Which excitation classes a density-matrix bound needs: fluorine azide (FNNN) with N2–N3 at 1.9 Å, (6e, 6o)

The model geometry is planar Cs, with these bond lengths in Å: N1–F 1.35; N1–N2 1.24; N2–N3 1.13. Angles: N1–N2–N3 180°, F–N1–N2 113°. From there N2–N3 is set to 1.9 Å, the pieces moving rigidly. H is the Coulomb Hamiltonian of 6 electrons in the 6 natural orbitals of a ¹A′ CASSCF/cc-pVDZ solution, with 12 inner orbitals (10 a′, 2 a″) kept full. This finite model is defined by its integrals in double precision, and its lower bounds say nothing about the continuum.

Orbitals (Cs labels; main atomic weights):
1 (a′): σ(N2–N3); N2 2p 38%, N2 2s 35%
2 (a″): N3 2pπ
3 (a′): in-plane π(N2–N3); N2 2p 51%, N3 2p 44%
4 (a′): in-plane π*(N2–N3); N3 2p 56%, N2 2p 39%
5 (a′): σ*(N2–N3); N3 2p 81%, N2 2s 9%
6 (a″): π*(N–N); N2 2p 44%, N1 2p 37%

The determinant Φ with occupations |222000⟩ lies at −262.3042 hartree. E is H's lowest singlet eigenvalue, in millihartree (mEh) from there, and −E will be called the correlation energy. If operators are sorted by whether each index is filled or empty in Φ, which classes tighten the lower bound?

Energy bounds are rounded outwards (lower ones down, upper ones up). The gaps and percentages that follow come from the printed numbers.

⟨H⟩ is linear in the one- and two-electron density matrices (the moments), so its minimum under conditions that every state obeys is a lower bound, here certified in interval arithmetic. The minimizing moments are called the optimum. With annihilators a, occupations n = a†a and their total N, ⟨B†B⟩ ≥ 0 for any linear combination B of monomials aa (D), a†a† (Q) or a†a (G). For aaa (T1) or a†aa (T2), the three-electron terms cancel in ⟨B†B + BB†⟩ ≥ 0. The moments are spin-invariant, and obey the sum rules ⟨X(N − 6)⟩ = ⟨XS_z⟩ = 0 for X = 1 or a†a.

Full CI (95 ¹A′ functions) gives a state Ψ with the leading weights |222000⟩ 0.732, |220200⟩ 0.177, |121110⟩ 0.019, |211101⟩ 0.015, |112011⟩ 0.014, |110211⟩ 0.010 and occupations 1.930, 1.921, 1.569, 0.435, 0.084, 0.061. Ψ proves E ≤ −197.57 and is numerically exact, so a lower bound's gap to that is its own slack. DQG gives E ≥ −217.44 in 0.05 s, a gap of 19.87 mEh, or 10% of the correlation energy.

Write o for an annihilator on the filled orbitals 1, 2 and 3, and v for one on the empty 4, 5 and 6. The column Φ has ⟨B†B⟩, or ⟨B†B + BB†⟩, in Φ for a monomial B on distinct spin orbitals. Moments are uncertified. Barring one class of monomials from the B of DQG gives:
class | monomials | Φ | E ≥ without it | factor on the gap
oo (D) | C(6,2) = 15 | 1 | −221.9 | ×1.22
ov (D) | 6×6 = 36 | 0 | −218.9 | ×1.07
vv (D) | C(6,2) = 15 | 0 | −223.1 | ×1.28
o†o† (Q) | C(6,2) = 15 | 0 | −230.7 | ×1.67
o†v† (Q) | 6×6 = 36 | 0 | −223.0 | ×1.28
v†v† (Q) | C(6,2) = 15 | 1 | −227.8 | ×1.52
o†o (G) | 6×6 = 36 | 0 | −630 | ×21.8
o†v (G) | 6×6 = 36 | 0 | −1337 | ×57.3
v†o (G) | 6×6 = 36 | 1 | −1161 | ×48.5
v†v (G) | 6×6 = 36 | 0 | −540 | ×17.2

Without vv, the optimum violates D, for example on orbitals 3 [in-plane π(N2–N3)], 4 [in-plane π*(N2–N3)] and 5 [σ*(N2–N3)]. Take B₁ = a₃↓a₃↑, B₂ = a₄↓a₄↑ and B₃ = a₅↓a₅↑.
rounded mean of | Ψ | optimum
B₁†B₁ = n₃↑n₃↓ | 0.765 | 0.772
B₂†B₂ = n₄↑n₄↓ | 0.198 | 0.196
B₃†B₃ = n₅↑n₅↓ | 0.018 | 0.021
B₁†B₂ = a†₃↑a†₃↓a₄↓a₄↑ | −0.381 | −0.371
B₁†B₃ = a†₃↑a†₃↓a₅↓a₅↑ | −0.022 | −0.073
B₂†B₃ = a†₄↑a†₄↓a₅↓a₅↑ | 0.014 | −0.019
For B = B₁ + 2B₂ + 2B₃, the last column gives ⟨B†B⟩ = 0.772 + 4×0.196 + 4×0.021 − 4×0.371 − 4×0.073 − 8×0.019 = −0.288, against 0.129 in Ψ.

Without o†o†, the optimum violates Q, for example on orbitals 2 [N3 2pπ], 3 [in-plane π(N2–N3)] and 4 [in-plane π*(N2–N3)]. Take B₁ = a†₃↑a†₄↓ and B₂ = a†₂↑a†₂↓.
rounded mean of | Ψ | optimum
B₁†B₁ = (1−n₃↑)(1−n₄↓) = 1 − n₃↑ − n₄↓ + n₃↑n₄↓ | 0.014 | 0.012
B₂†B₂ = (1−n₂↑)(1−n₂↓) = 1 − n₂↑ − n₂↓ + n₂↑n₂↓ | 0.018 | −0.012
B₁†B₂ = a₄↓a₃↑a†₂↑a†₂↓ = a†₂↑a†₂↓a₄↓a₃↑ | 0.000 | 0.052
The last column's −0.012 for B₂ is already impossible, and the cross term makes it worse. For B = B₁ − B₂, ⟨B†B⟩ = 0.012 − 0.012 − 2×0.052 = −0.104, against 0.032 in Ψ.

Without o†v, the optimum violates G, for example on orbitals 1 [σ(N2–N3)], 2 [N3 2pπ], 3 [in-plane π(N2–N3)], 4 [in-plane π*(N2–N3)], 5 [σ*(N2–N3)] and 6 [π*(N–N)]. Take B₁ = a†₄↑a₃↑, B₂ = a†₂↑a₆↑ and B₃ = a†₁↑a₅↑.
rounded mean of | Ψ | optimum
B₁†B₁ = n₃↑(1−n₄↑) = n₃↑ − n₃↑n₄↑ | 0.776 | 0.692
B₂†B₂ = (1−n₂↑)n₆↑ = n₆↑ − n₂↑n₆↑ | 0.025 | 0.311
B₃†B₃ = (1−n₁↑)n₅↑ = n₅↑ − n₁↑n₅↑ | 0.028 | 0.297
B₁†B₂ = a†₃↑a₄↑a†₂↑a₆↑ = −a†₂↑a†₃↑a₆↑a₄↑ | −0.024 | −0.382
B₁†B₃ = a†₃↑a₄↑a†₁↑a₅↑ = −a†₁↑a†₃↑a₅↑a₄↑ | −0.026 | −0.406
B₂†B₃ = a†₆↑a₂↑a†₁↑a₅↑ = −a†₁↑a†₆↑a₅↑a₂↑ | 0.018 | −0.133
For B = B₁ + B₂ + B₃, the last column gives ⟨B†B⟩ = 0.692 + 0.311 + 0.297 − 2×0.382 − 2×0.406 − 2×0.133 = −0.542, against 0.765 in Ψ.

Now add one three-index class to DQG. An eigenvalue is the least value of a condition's mean square over B with coefficients of norm 1, here at the DQG optimum (– if above −10⁻⁵).
class | monomials | Φ | eigenvalue | E ≥ | gap closed
ooo (T1) | C(6,3) = 20 | 1 | – | −217.44 | 0%
oov (T1) | C(6,2)×6 = 90 | 0 | −0.018 | −214.84 | 13%
ovv (T1) | 6×C(6,2) = 90 | 0 | −0.015 | −214.22 | 16%
vvv (T1) | C(6,3) = 20 | 1 | – | −217.44 | 0%
o†oo (T2) | 6×C(6,2) = 90 | 0 | −0.0057 | −216.82 | 3.1%
o†ov (T2) | 6×6×6 = 216 | 0 | −0.018 | −213.24 | 21%
o†vv (T2) | 6×C(6,2) = 90 | 1 | – | −217.44 | 0%
v†oo (T2) | 6×C(6,2) = 90 | 1 | – | −217.44 | 0%
v†ov (T2) | 6×6×6 = 216 | 0 | −0.021 | −213.46 | 20%
v†vv (T2) | 6×C(6,2) = 90 | 0 | −0.014 | −216.88 | 2.8%

Within o†ov, the DQG optimum violates T2, for example on orbitals 1 [σ(N2–N3)], 2 [N3 2pπ], 3 [in-plane π(N2–N3)], 4 [in-plane π*(N2–N3)], 5 [σ*(N2–N3)] and 6 [π*(N–N)]. Take B₁ = a†₁↓a₅↓a₃↑, B₂ = a†₂↓a₆↓a₃↑ and B₃ = a†₃↓a₄↓a₃↑ (braces are anticommutators).
rounded mean of | Ψ | DQG
{B₁†, B₁} = (1−n₁↓)n₃↑n₅↓ + n₁↓(1−n₃↑)(1−n₅↓) = n₁↓ − n₁↓n₃↑ − n₁↓n₅↓ + n₃↑n₅↓ | 0.207 | 0.204
{B₂†, B₂} = (1−n₂↓)n₃↑n₆↓ + n₂↓(1−n₃↑)(1−n₆↓) | 0.207 | 0.188
{B₃†, B₃} = n₃↑(1−n₃↓)n₄↓ + (1−n₃↑)n₃↓(1−n₄↓) | 0.026 | 0.030
{B₁†, B₂} = −[n₃↑ + (1−n₃↑)]a†₂↓a†₅↓a₆↓a₁↓ = −a†₂↓a†₅↓a₆↓a₁↓ | 0.018 | 0.027
{B₁†, B₃} = −[n₃↑ + (1−n₃↑)]a†₃↓a†₅↓a₄↓a₁↓ = −a†₃↓a†₅↓a₄↓a₁↓ | 0.045 | 0.062
{B₂†, B₃} = −[n₃↑ + (1−n₃↑)]a†₃↓a†₆↓a₄↓a₂↓ = −a†₃↓a†₆↓a₄↓a₂↓ | 0.040 | 0.068
For B = B₁ + B₂ − 3B₃, the last column gives ⟨B†B + BB†⟩ = 0.204 + 0.188 + 9×0.030 + 2×0.027 − 6×0.062 − 6×0.068 = −0.064, against 0.174 in Ψ. Alone, this 3×3 block gives E ≥ −217.27, closing 0.9% of the gap.

Two classes in the same B also bring their cross terms. The best six of the 21 pairs within T1 or T2:
pair | their separate shares | E ≥ | gap closed
o†ov with v†ov | 21% and 20% | −210.65 | 34%
oov with ovv | 13% and 16% | −210.81 | 33%
o†oo with v†ov | 3.1% and 20% | −211.73 | 29%
o†ov with v†vv | 21% and 2.8% | −212.08 | 27%
o†oo with o†ov | 3.1% and 21% | −212.33 | 26%
o†ov with v†oo | 21% and 0% | −212.48 | 25%

Across o†ov and v†ov, the DQG optimum violates T2, for example on orbitals 1 [σ(N2–N3)], 2 [N3 2pπ], 3 [in-plane π(N2–N3)], 4 [in-plane π*(N2–N3)], 5 [σ*(N2–N3)] and 6 [π*(N–N)]. Take B₁ = a†₃↓a₅↑a₂↑, B₂ = a†₃↓a₆↑a₁↑ and B₃ = a†₄↓a₆↑a₁↑, with {B₁†, B₃} = 0.
rounded mean of | Ψ | DQG
{B₁†, B₁} = n₂↑(1−n₃↓)n₅↑ + (1−n₂↑)n₃↓(1−n₅↑) = n₃↓ − n₂↑n₃↓ + n₂↑n₅↑ − n₃↓n₅↑ | 0.0226 | 0.0288
{B₂†, B₂} = n₁↑(1−n₃↓)n₆↑ + (1−n₁↑)n₃↓(1−n₆↑) | 0.0215 | 0.0283
{B₃†, B₃} = n₁↑(1−n₄↓)n₆↑ + (1−n₁↑)n₄↓(1−n₆↑) | 0.0208 | 0.0123
{B₁†, B₂} = [(1−n₃↓) + n₃↓]a†₂↑a†₅↑a₆↑a₁↑ = a†₂↑a†₅↑a₆↑a₁↑ | −0.0176 | −0.0272
{B₂†, B₃} = −[n₁↑n₆↑ − (1−n₁↑)(1−n₆↑)]a†₄↓a₃↓ = (1 − n₁↑ − n₆↑)a†₄↓a₃↓ | 0.0063 | 0.0136
For B = B₁ + B₂ − B₃, the last column gives ⟨B†B + BB†⟩ = 0.0288 + 0.0283 + 0.0123 − 2×0.0272 − 2×0.0136 = −0.0122, against 0.0171 in Ψ. Alone, this 3×3 block gives E ≥ −217.21, closing 1.2% of the gap.

Across oov and ovv, the DQG optimum violates T1, for example on orbitals 2 [N3 2pπ], 3 [in-plane π(N2–N3)], 4 [in-plane π*(N2–N3)], 5 [σ*(N2–N3)] and 6 [π*(N–N)]. Take B₁ = a₆↑a₅↓a₃↑, B₂ = a₅↓a₄↑a₂↑ and B₃ = a₅↓a₃↑a₂↑.
rounded mean of | Ψ | DQG
{B₁†, B₁} = n₃↑n₅↓n₆↑ + (1−n₃↑)(1−n₅↓)(1−n₆↑) = 1 − n₃↑ − n₅↓ − n₆↑ + n₃↑n₅↓ + n₃↑n₆↑ + n₅↓n₆↑ | 0.1970 | 0.1933
{B₂†, B₂} = n₂↑n₄↑n₅↓ + (1−n₂↑)(1−n₄↑)(1−n₅↓) | 0.0245 | 0.0275
{B₃†, B₃} = n₂↑n₃↑n₅↓ + (1−n₂↑)(1−n₃↑)(1−n₅↓) | 0.0155 | 0.0120
{B₁†, B₂} = −[n₅↓ + (1−n₅↓)]a†₃↑a†₆↑a₄↑a₂↑ = −a†₃↑a†₆↑a₄↑a₂↑ | 0.0399 | 0.0681
{B₁†, B₃} = [n₃↑n₅↓ − (1−n₃↑)(1−n₅↓)]a†₆↑a₂↑ = −(1 − n₃↑ − n₅↓)a†₆↑a₂↑ | 0.0018 | −0.0088
{B₂†, B₃} = [n₂↑n₅↓ − (1−n₂↑)(1−n₅↓)]a†₄↑a₃↑ = −(1 − n₂↑ − n₅↓)a†₄↑a₃↑ | 0.0028 | 0.0086
For B = B₁ − 3B₂ + 2B₃, the last column gives ⟨B†B + BB†⟩ = 0.1933 + 9×0.0275 + 4×0.0120 − 6×0.0681 − 4×0.0088 − 12×0.0086 = −0.0582, against 0.2137 in Ψ. Alone, this 3×3 block gives E ≥ −217.32, closing 0.6% of the gap.

From the best pair, classes are added according to the eigenvalue that they expose at the last optimum.
added | eigenvalue | spin-adapted operators | E ≥ | gap over −E | DQG gap closed | seconds
o†ov, v†ov | −0.021 | 162 | −210.65 | 6.6% | 34% | 0.1
v†oo | −0.013 | 198 | −207.79 | 5.2% | 49% | 0.2
v†vv | −0.0064 | 234 | −205.58 | 4.1% | 60% | 0.2
o†oo | −0.0060 | 270 | −201.82 | 2.2% | 79% | 0.3
o†vv | −0.0019 | 306 | −199.60 | 1.0% | 90% | 0.4
ooo, oov, ovv, vvv | not calculated | 396 | −199.59 | 1.0% | 90% | 0.5

With 41% of the operators, o†ov and v†ov bring 38% of what all of T1 and T2 bring.